Handy–Bessis bounds for a superconducting island with Josephson energy −20 cos φ − cos 2φ − 3 sin 2φ

A superconducting island has H = 4n² + V in units of its charging energy e²/2C, with V = −20 cos φ − cos 2φ − 3 sin 2φ. The phase φ has period 2π, and n = −i d/dφ counts Cooper pairs, with no cut-off. V has a local minimum of −21.7 at φ ≈ 0.227; a local maximum of 20.0 at φ ≈ 2.83. Bound the lowest level, E₀.

Bounds, including derived ones, are rounded outwards (lower ones down, upper ones up). Widths come from the printed numbers.

The lowest state has no node, so cₜ = ∫ψ cos tφ dφ and sₜ = ∫ψ sin tφ dφ are the moments of a positive measure. For a test function h, (H − E)h = R with
  R = −4h″ + (−20 cos φ − cos 2φ − 3 sin 2φ − E)h.
At E = E₀, ∫Rψ dφ = 0. Taking h = cos tφ and sin tφ gives
  −0.5cₜ₊₂ − 10cₜ₊₁ + [4t² − E]cₜ − 10cₜ₋₁ − 0.5cₜ₋₂ − 1.5sₜ₊₂ + 1.5sₜ₋₂ = 0
  1.5cₜ₊₂ − 1.5cₜ₋₂ − 0.5sₜ₊₂ − 10sₜ₊₁ + [4t² − E]sₜ − 10sₜ₋₁ − 0.5sₜ₋₂ = 0
With c₀ = 1, in terms of E, c₁, s₁ and c₂,
  s₂ = (−E − 20c₁ − c₂)/3
  s₃ = (−90 + 10E + 227c₁ − 9Ec₁ − 3Es₁ − 80c₂)/15
  c₃ = −2 − 2E − 38.4c₁ − 0.2Ec₁ − 3s₁ + 0.6Es₁ − 4c₂
  s₄ = (351 + 144E + E² + 2592c₁ + 56Ec₁ + 240s₁ − 48Es₁ + 648c₂ − 8Ec₂)/15
  c₄ = −31.2 + 11.2E − 0.2E² + 229.6c₁ − 7.2Ec₁ + 12s₁ − 2.4Es₁ − 17.6c₂ − 0.4Ec₂

Their Toeplitz matrix must be positive. Where that fails, some h has R > 0, which the integral above forbids at E₀. At E = −17,
  h = 2.6 − 0.3 sin φ + cos 2φ + 0.6 sin 2φ
  h″ = 0.3 sin φ − 4 cos 2φ − 2.4 sin 2φ
  R = 42.8 − 61.55 cos φ − 12.45 sin φ + 30.4 cos 2φ + 15 sin 2φ − 10.45 cos 3φ − 5.85 sin 3φ + 0.4 cos 4φ − 1.8 sin 4φ
R is positive, with minimum 0.89 at φ ≈ 0.179. As h > 0 too, the local energy E + R/h exceeds E, and E₀ > −17 (Barta).
At E = −14.87,
  h = 91 + 117 cos φ + 17.7 sin φ + 46 cos 2φ + 18 sin 2φ + 10 cos 3φ + 6 sin 3φ + cos 4φ + 3 sin 4φ
  h″ = −117 cos φ − 17.7 sin φ − 184 cos 2φ − 72 sin 2φ − 90 cos 3φ − 54 sin 3φ − 16 cos 4φ − 48 sin 4φ
  R = 133.17 − 171.26 cos φ − 0.651 sin φ + 54.02 cos 2φ + 45.66 sin 2φ + 6.75 cos 3φ − 89.13 sin 3φ − 17.13 cos 4φ + 98.61 sin 4φ − 6 cos 5φ − 48 sin 5φ + 4 cos 6φ − 3 sin 6φ
R is positive, with minimum 0.61 at φ ≈ 0.128. Also h > 0, so E₀ > −14.87.
At E = −10,
  h = −0.3 − 2 cos φ − cos 2φ − 0.4 sin 2φ
  h″ = 2 cos φ + 4 cos 2φ + 1.6 sin 2φ
  R = 18.1 − 11 cos φ + 7 sin φ − 5.7 cos 2φ − 9.5 sin 2φ + 11 cos 3φ + 7 sin 3φ − 0.1 cos 4φ + 1.7 sin 4φ
R is positive, with minimum 0.65 at φ ≈ 0.992. Here h changes sign at φ ≈ −1.21 and 1.35. Kept only where h < 0, so that hR < 0, the test function is a trial state of energy below E, so E₀ < −10.
At E = −14.57,
  h = −93.6 − 165 cos φ − 16 sin φ − 50 cos 2φ − 24 sin 2φ − 15 cos 3φ − 6 sin 3φ − cos 4φ − 4 sin 4φ
  h″ = 165 cos φ + 16 sin φ + 200 cos 2φ + 96 sin 2φ + 135 cos 3φ + 54 sin 3φ + 16 cos 4φ + 64 sin 4φ
  R = 347.248 − 569.05 cos φ + 162.88 sin φ + 371.6 cos 2φ − 232.38 sin 2φ − 190.05 cos 3φ + 232.08 sin 3φ + 60.43 cos 4φ − 167.28 sin 4φ + 8.5 cos 5φ + 65.5 sin 5φ − 5.5 cos 6φ + 3.5 sin 6φ
R is positive, with minimum 2.3 at φ ≈ 0.656. Here h changes sign at φ ≈ −2.21 and 2.06, so E₀ < −14.57.
The table has the best bounds found as more moments are used, each with an exactly checked h. Diagonalization guides the search for E. The interval's width is relative to the first excitation energy, E₁ − E₀ ≈ 12.7.

moments up to | matrix size | E₀ | width | seconds
harmonic 2 | 3 | [−21.8, 20.2] | 3.3 | 0.02
harmonic 4 | 5 | [−16.4, −11.0] | 0.43 | 0.03
harmonic 6 | 7 | [−14.83, −14.61] | 0.017 | 0.05
harmonic 8 | 9 | [−14.7252, −14.7210] | 3.3×10⁻⁴ | 0.08
harmonic 10 | 11 | [−14.723123, −14.723081] | 3.3×10⁻⁶ | 0.1
harmonic 12 | 13 | [−14.7231020, −14.7231016] | 3.1×10⁻⁸ | 0.2

E₀ is concave in the coefficient of sin 2φ in V, with slope ⟨sin 2φ⟩. The same method gives E₀ ≥ −14.818768 at −3.5 and E₀ ≥ −14.641354 at −2.5. The chords to E₀ ≤ −14.7231016 at −3 put ⟨sin 2φ⟩ in [0.163, 0.192], and diagonalization gives 0.178.

Let E* be the lowest level for V = −10 cos φ − cos 2φ − 3 sin 2φ. With test functions h,
  R = −4h″ + (−10 cos φ − cos 2φ − 3 sin 2φ − E)h
  −0.5cₜ₊₂ − 5cₜ₊₁ + [4t² − E]cₜ − 5cₜ₋₁ − 0.5cₜ₋₂ − 1.5sₜ₊₂ + 1.5sₜ₋₂ = 0
  1.5cₜ₊₂ − 1.5cₜ₋₂ − 0.5sₜ₊₂ − 5sₜ₊₁ + [4t² − E]sₜ − 5sₜ₋₁ − 0.5sₜ₋₂ = 0
  s₂ = (−E − 10c₁ − c₂)/3
  s₃ = (−45 + 5E + 77c₁ − 9Ec₁ − 3Es₁ − 40c₂)/15
  c₃ = −1 − E − 8.4c₁ − 0.2Ec₁ − 3s₁ + 0.6Es₁ − 2c₂
At E = −8,
  h = 3.9 + 2 cos φ + 0.2 sin φ + cos 2φ + sin 2φ
  h″ = −2 cos φ − 0.2 sin φ − 4 cos 2φ − 4 sin 2φ
  R = 19.2 − 21.3 cos φ − 5.5 sin φ + 10.1 cos 2φ + 11.3 sin 2φ − 5.7 cos 3φ − 8.1 sin 3φ + cos 4φ − 2 sin 4φ
R is positive, with minimum 0.55 at φ ≈ 0.301. Also h > 0, so E* > −8.
At E = −3,
  h = −1.7 − 6 cos φ + sin φ − cos 2φ − sin 2φ
  h″ = 6 cos φ − sin φ + 4 cos 2φ + 4 sin 2φ
  R = 26.9 − 18.5 cos φ + 21.5 sin φ + 12.7 cos 2φ − 18.9 sin 2φ + 9.5 cos 3φ + 13.5 sin 3φ − cos 4φ + 2 sin 4φ
R is positive, with minimum 1.4 at φ ≈ 1.16. Here h changes sign at φ ≈ −2.07 and 1.53, so E* < −3.
Moments up to harmonic 12 put E* in [−6.5225578, −6.5225576], and E* − E₀ in [8.2005438, 8.2005444].